Closed-form bounds for a benzenoid C₃₄H₂₀ hydrocarbon of eight rings in the Hubbard model

The molecule is C₃₄H₂₀, with the SMILES c1ccc2c(c1)ccc1cc3ccc4cc5c6ccccc6c6ccccc6c5cc4c3cc12. Its 34 carbons, numbered in that order, have one π orbital each, and the 41 bonds are 1–2–3–4–5–6, 7–8–…–34, 1–6, 4–34, 5–7, 9–34, 11–32, 14–31, 16–29, 17–22 and 23–28. The Hamiltonian is H = −t Σ hᵢⱼ + U Σ nᵢ↑nᵢ↓, where hᵢⱼ = Σσ (c†ᵢσ cⱼσ + h.c.) hops along a bond. Here t = 1 and U = 12, so energies are in units of t.

We bracket E₀, the lowest energy of this finite lattice model with 34 π electrons, from the bond graph and its spectrum. Working figures are rounded, while bounds come from interval arithmetic.

Bounds are rounded outwards (lower ones down, upper ones up), and working figures to the nearest. Gaps and percentages come from the printed bounds.

The graph is bipartite, with the 17 atoms 1, 3, 5, 8, 10, 12, 14, 16, 18, 20, 22, 24, 26, 28, 30, 32 and 34 on one sublattice and 17 on the other, so by Lieb's theorem the ground state has spin 0. Its adjacency matrix A has no zero eigenvalues, and the eigenvalues are ±x, where y = x² solves y¹⁷ − 41y¹⁶ + 758y¹⁵ − … − 2809 = 0. So x = 2.58776, 2.47214, 2.25762, 1.97209, 1.93558, 1.68036, 1.51924, 1.38226, 1.35045, 1.30702, 1.15579, 1.08461, 0.85505, 0.76709, 0.73263, 0.53986 and 0.47463. Dropping the repulsion gives E₀ ≥ −2Σx ≥ −48.149.

Langer and Mattis's bound splits H − 102 by spin, into two copies of Tσ + 3Σsᵢ(nᵢσ − ½), where Tσ is one spin's hopping and sᵢ = 2nᵢ,−σ − 1 = ±1 is conserved. With s the diagonal matrix of those signs, each is at least −½tr√(A² + 9 − 3(As + sA)). Changing sign on one sublattice reverses only the last term, so by concavity it can be dropped:
E₀ ≥ 102 − tr√(A² + 9) ≈ 102 − 2(3.96188 + 3.88735 + 3.75458 + 3.59014 + 3.57022 + 3.43855 + 3.36275 + 3.30313 + 3.28994 + 3.27235 + 3.21494 + 3.19004 + 3.11947 + 3.09652 + 3.08816 + 3.04819 + 3.03731) = −12.45104, and the certified bound is E₀ ≥ −12.452.

Counting closed walks avoids the eigenvalues. From tr A² = 82, Jensen's inequality gives E₀ ≥ 102 − 34√(41/17 + 9) ≥ −12.857. The graph has 41 bonds, 62 two-bond paths, 95 three-bond paths, 14 three-armed stars and eight 6-cycles, so tr A⁴ = 2×41 + 4×62 = 330 and tr A⁶ = 2×41 + 12×62 + 6×95 + 12×14 + 12×8 = 1660. The Gauss rule with these moments of y = x² has nodes at the roots of 1124y² − 7345y + 6805, 1.1176 and 5.4171, with weights 23.7660 and 10.2340. It can only overestimate √(y + 9), whose fourth derivative is negative, so E₀ ≥ −12.454, which recovers 99.5% of the 0.405 that Jensen lost.

For upper bounds, let the two spins fill the negative levels of −A with opposite staggered potentials ±Δ. At Δ = 5.8, with ω = √(x² + Δ²), each eigenvalue ±x contributes −x²/ω to the hopping energy and Δ/ω to the total staggered moment.

x | eigenvalues | ω | x²/ω | Δ/ω
2.58776 | 2 | 6.35110 | 1.05438 | 0.91323
2.47214 | 2 | 6.30488 | 0.96932 | 0.91992
2.25762 | 2 | 6.22389 | 0.81892 | 0.93189
1.97209 | 2 | 6.12610 | 0.63485 | 0.94677
1.93558 | 2 | 6.11445 | 0.61272 | 0.94857
1.68036 | 2 | 6.03851 | 0.46760 | 0.96050
1.51924 | 2 | 5.99567 | 0.38496 | 0.96736
1.38226 | 2 | 5.96244 | 0.32045 | 0.97276
1.35045 | 2 | 5.95514 | 0.30624 | 0.97395
1.30702 | 2 | 5.94544 | 0.28733 | 0.97554
1.15579 | 2 | 5.91404 | 0.22588 | 0.98072
1.08461 | 2 | 5.90054 | 0.19937 | 0.98296
0.85505 | 2 | 5.86269 | 0.12471 | 0.98931
0.76709 | 2 | 5.85051 | 0.10058 | 0.99137
0.73263 | 2 | 5.84609 | 0.09181 | 0.99212
0.53986 | 2 | 5.82507 | 0.05003 | 0.99570
0.47463 | 2 | 5.81939 | 0.03871 | 0.99667

The hopping energy is −13.37572, and the moment per atom is m = 0.967020. Each atom's double occupancy is (1 − mᵢ²)/4, and uneven moments only lower the total, so this spin-density wave's repulsion is at most 102(1 − m²) ≈ 6.61698, and E₀ ≤ −6.758. A self-consistent unrestricted determinant reaches −6.762.

A product of singlets puts the six-electron ground state on the hexagons {1, 2, 3, 4, 5, 6}, {9, 10, 11, 32, 33, 34}, {14, 15, 16, 29, 30, 31}, {17, 18, 19, 20, 21, 22} and {23, 24, 25, 26, 27, 28} (at most −1.3998 each) and the two-electron one on 7–8 and 12–13 (6 − √40 = −0.3246 each). The other nine bonds average to zero, so E₀ ≤ −7.648.

With the product of singlets, −12.452 ≤ E₀ ≤ −7.648, a gap of 63% of that state's binding energy from separate atoms. Redoing the closed-form constructions at other U, with Δ retuned (to 0, the free determinant, for U ≤ 2), gives:

U | E₀ ≥ | ≤ spin-density wave | ≤ product of singlets | gap to the best of these
0.5 | −44.137 | −43.898 | −39.907 | 0.54%
1 | −40.584 | −39.648 | −36.128 | 2.4%
2 | −34.676 | −31.148 | −29.519 | 11%
4 | −26.338 | −18.775 | −20.000 | 32%
8 | −17.151 | −10.004 | −11.184 | 53%
16 | −9.690 | −5.092 | −5.793 | 67%